34 particles with the Yukawa repulsion exp(−2r)/r in a periodic 2D cell

34 identical classical particles lie in a periodic cell of area 34, which is a √3 : 2 rectangle. They and their images interact by v(r) = exp(−2r)/r. Enclose e₀, the least value of the energy per particle e.

Bounds, including those on the frustration, are rounded outwards (lower ones down, upper ones up). Gaps come from the printed bounds.

The edges are 5.426, 6.266, and the wave exp(2πik·x) with indices (n₁ n₂) has k² = q/117.779, where q = 4n₁² + 3n₂². Take Ewald's split v = s + w with s = ∫ exp(−τr²) exp(−1/τ) dτ/√(πτ) over τ > π, and let a hat denote the Fourier transform. Then e = b + ½ Σ s(r) + ½ Σ m ŵ(k). The first sum is over a particle's partners and images, averaged over particles, and the second over k ≠ 0, with m = |Σ exp(2πik·x)|²/1156. The constant is b = [ŵ(0) − w(0)]/2 = 0.36505. Both sums are nonnegative, so e₀ ≥ 0.3650.

A Bravais lattice fits if its reciprocal basis has integer indices with determinant ±34. The best found are:
basis | q | first three r (partners) | ½ Σ s | ½ Σ m ŵ | e, at most
(2 6) (4 −5) | 124, 139 | 1.026 (2), 1.086 (2), 1.117 (2) | 0.015704 | 0.013707 | 0.39447
(1 6) (5 −4) | 112, 148 | 0.975 (2), 1.121 (2), 1.151 (2) | 0.017549 | 0.015192 | 0.39780
(3 5) (5 −3) | 111, 127 | 0.971 (2), 1.038 (2), 1.329 (2) | 0.01940 | 0.01671 | 0.40116
(5 2) (2 −6) | 112, 124 | 0.975 (2), 1.026 (2), 1.391 (2) | 0.019585 | 0.016864 | 0.40150
None of 304 numerical descents beats the first.

Following Delsarte and Yudin, move a function g(x) = Σ g_k cos(2πk·x)/34 from the first sum to the second. Both stay nonnegative if g lies below s summed over images and g_k ≥ −ŵ(k), and the bound rises by [g₀ − g(0)]/2. Linear programs find g, and Taylor bounds on boxes prove the inequality. Gaps are relative to the 0.0294 between b and the upper bound. Unused waves have g_k = 0, so their ½ Σ m ŵ is dropped, which is listed for the best trial on the same scale. The relaxed (dual) optimum can give an unused wave an impossible m ≤ −0.002, and the first with k² < 5.5 is named.
q up to | waves | lower bound | gap | dropped | violated | seconds
39 | 36 | 0.3679 | 90% | 47% | m(2 3) = −0.68 | 0.1
79 | 74 | 0.3776 | 57% | 47% | m(3 4) = −0.66 | 0.3
127 | 118 | 0.3815 | 44% | 24% | m(2 7) = −0.095 | 0.6
259 | 242 | 0.39369 | 2.7% | under 0.1% | m(8 2) = −0.17 | 0.6
388 | 352 | 0.39408 | 1.3% | under 0.1% | m(9 5) = −0.018 | 1.3
592 | 544 | 0.39410 | 1.3% | under 0.1% | m(12 3) = −0.011 | 2.1
So 0.39410 ≤ e₀ ≤ 0.39447.

Some waves of the best certificate, with m averaged over those related by symmetry (uncertified; 0 means zero within the solvers' tolerance):
indices | number | q | k | ŵ | ŵ + g_k | m, relaxed | m, trial
(0 1) | 2 | 3 | 0.160 | 1.04 | 1.07 | 0 | 0
(1 0) | 2 | 4 | 0.184 | 0.969 | 0.994 | 0 | 0
(1 1) | 4 | 7 | 0.244 | 0.785 | 0.805 | 0 | 0
(5 0) | 2 | 100 | 0.921 | 0.0149 | 0.0021 | 0 | 0
(5 1) | 4 | 103 | 0.935 | 0.0134 | 0.0019 | 0 | 0
(0 6) | 2 | 108 | 0.958 | 0.0113 | 0.00023 | 0 | 0
(3 5) | 4 | 111 | 0.971 | 0.0102 | 0.00026 | 0 | 0
(1 6) | 4 | 112 | 0.975 | 0.00988 | 0.00021 | 0 | 0
(4 4) | 4 | 112 | 0.975 | 0.00988 | 0 | 0.0028 | 0
(5 2) | 4 | 112 | 0.975 | 0.00988 | 0 | 0.0067 | 0
(2 6) | 4 | 124 | 1.026 | 0.00659 | 0 | 0.29 | 0.50
(5 3) | 4 | 127 | 1.038 | 0.00597 | 0 | 0.29 | 0
(4 5) | 4 | 139 | 1.086 | 0.00402 | 0 | 0.24 | 0.50
(3 6) | 4 | 144 | 1.106 | 0.00341 | 0 | 0.020 | 0
(6 0) | 2 | 144 | 1.106 | 0.00341 | 0 | 0.066 | 0
(0 7) | 2 | 147 | 1.117 | 0.00309 | 0 | 0.34 | 0
(6 1) | 4 | 147 | 1.117 | 0.00309 | 0 | 0.22 | 0.50
(5 4) | 4 | 148 | 1.121 | 0.00299 | 0 | 0.19 | 0
(1 7) | 4 | 151 | 1.132 | 0.00272 | 0 | 0.059 | 0
(6 2) | 4 | 156 | 1.151 | 0.00231 | 0.00068 | 0 | 0
Over all waves, and from unrounded values, the trial's ½ Σ (ŵ + g_k) m is under 1% of the gap, and its pairs' s − g is the rest.

The infinite triangular crystal has e = 0.393543. This cell provably frustrates it, by between 0.00055 and 0.00093 per particle.